Frustrating spins 1/2 on a polyhedron of 2 triangles, 4 quadrilaterals and 4 pentagons

All 13 sites have spin s = 1/2. H = Σ J Sᵢ·Sⱼ over 21 bonds:
J = 1 on 1–2, 2–7, 3–4, 3–8, 5–6, 6–7, 6–8, 6–13, 7–10, 8–9, 9–12, 10–11
J = x on 1–4, 1–5, 2–3, 4–5, 7–8, 9–10, 11–12, 11–13, 12–13
As x rises from 0, bound the first point x* at which the ground state's total spin changes.

Bounds are rounded outwards (lower ones down, upper ones up), and the intercepts and slopes of the states' lines are rounded up. Percentages come from the printed bounds.

Write H = A + xB. For x ≤ 0, Lieb–Mattis applies to the sublattices {1,4,5,7,8,11,12,13} and {2,3,6,9,10}, of spins 8×1/2 = 4 and 5×1/2 = 5/2, so S = 3/2. Let E be the lowest energy with S = 3/2, and F that of the other 6 sectors. Certified diagonalization (0.2 s) gives, at x = 0:
S | multiplets | energy ≥ | slope ⟨B⟩ ≤
1/2 | 429 | −4.976 | −0.677
3/2 | 572 | −5.187 | 0.882
5/2 | 429 | −4.080 | 1.576
7/2 | 208 | −2.930 | 1.726
9/2 | 65 | −1.580 | 2.047
The 2 sectors left out have energy ≥ 0.249.

Split B into solvable pieces, with S(…) summing spins:
  0.5 S(1,4,5)² ≥ 0.5×(1/2)×(3/2) = 0.375; likewise S(11,12,13)²
  S₂·S₃ ≥ −(1/2)×(1/2 + 1) = −0.75; likewise S₉·S₁₀
  S₇·S₈ ≥ −(1/2)×(1/2 + 1) = −0.75
Subtract the squares' s(s+1) terms, 3×0.75 = 2.25. So B ≥ 2×0.375 − 2×0.75 − 0.75 − 2.25 = −3.75. By Weyl, F ≥ −4.976 − 3.75x while E's state at x = 0 gives E ≤ −5.186 + 0.882x, so x* ≥ 0.21/4.632 ≥ 0.0453.

E and F are concave, so they lie above their chords and below their states' lines ⟨A⟩ + x⟨B⟩. The spin holds while one of E's lines is under F's chords, and has changed once one of F's lines is under E's chords. A coarse scan first finds the spin changed at x = 0.5, so start there.
x = 0.5: E ≥ −5.151 with line −4.75 − 0.799x, and F ≥ −5.574 (S = 1/2) with line −4.73 − 1.685x.
  −5.186 + 0.882x minus F's chord is −0.21 at 0 and 0.829 at 0.5, so x* ≥ 0.5×0.21/1.039 ≥ 0.10.
  −4.73 − 1.685x minus E's chord is 0.457 at 0 and −0.4215 at 0.5, so x* ≤ 0.5×0.457/0.8785 ≤ 0.27.
x = 0.2: E ≥ −5.069 with line −5.122 + 0.268x, and F ≥ −5.154 (S = 1/2) with line −4.933 − 1.098x.
  −5.122 + 0.268x minus F's chord is −0.146 at 0 and 0.0856 at 0.2, so x* ≥ 0.2×0.146/0.2316 ≥ 0.126.
  −4.933 − 1.098x minus E's chord is 0.254 at 0 and −0.0836 at 0.2, so x* ≤ 0.2×0.254/0.3376 ≤ 0.151.
x = 0.14: E ≥ −5.091 with line −5.1567 + 0.4704x, and F ≥ −5.091 (S = 1/2) with line −4.9549 − 0.9718x.
  −5.1567 + 0.4704x minus F's chord is −0.1807 at 0 and 0.000156 at 0.14, so x* ≥ 0.14×0.1807/0.180856 ≥ 0.1398.
  −4.9549 − 0.9718x minus E's chord is 0.000048 at 0.14 and −0.08026 at 0.2, so x* ≤ 0.14 + 0.06×0.000048/0.080308 ≤ 0.1401.

So 0.1398 ≤ x* ≤ 0.1401. The width is 0.21% of the lower end, and Weyl's bound reached 32% of that end. To first order in x, S = 1/2 would cross at (−4.976 + 5.187)/(0.882 + 0.677) ≈ 0.135. Classical spins start to cant near 0.0551. Further diagonalization finds a ground state with S = 1/2 at x = 0.141, 0.5, 1, 1.5, 2, 3, 5 and 10.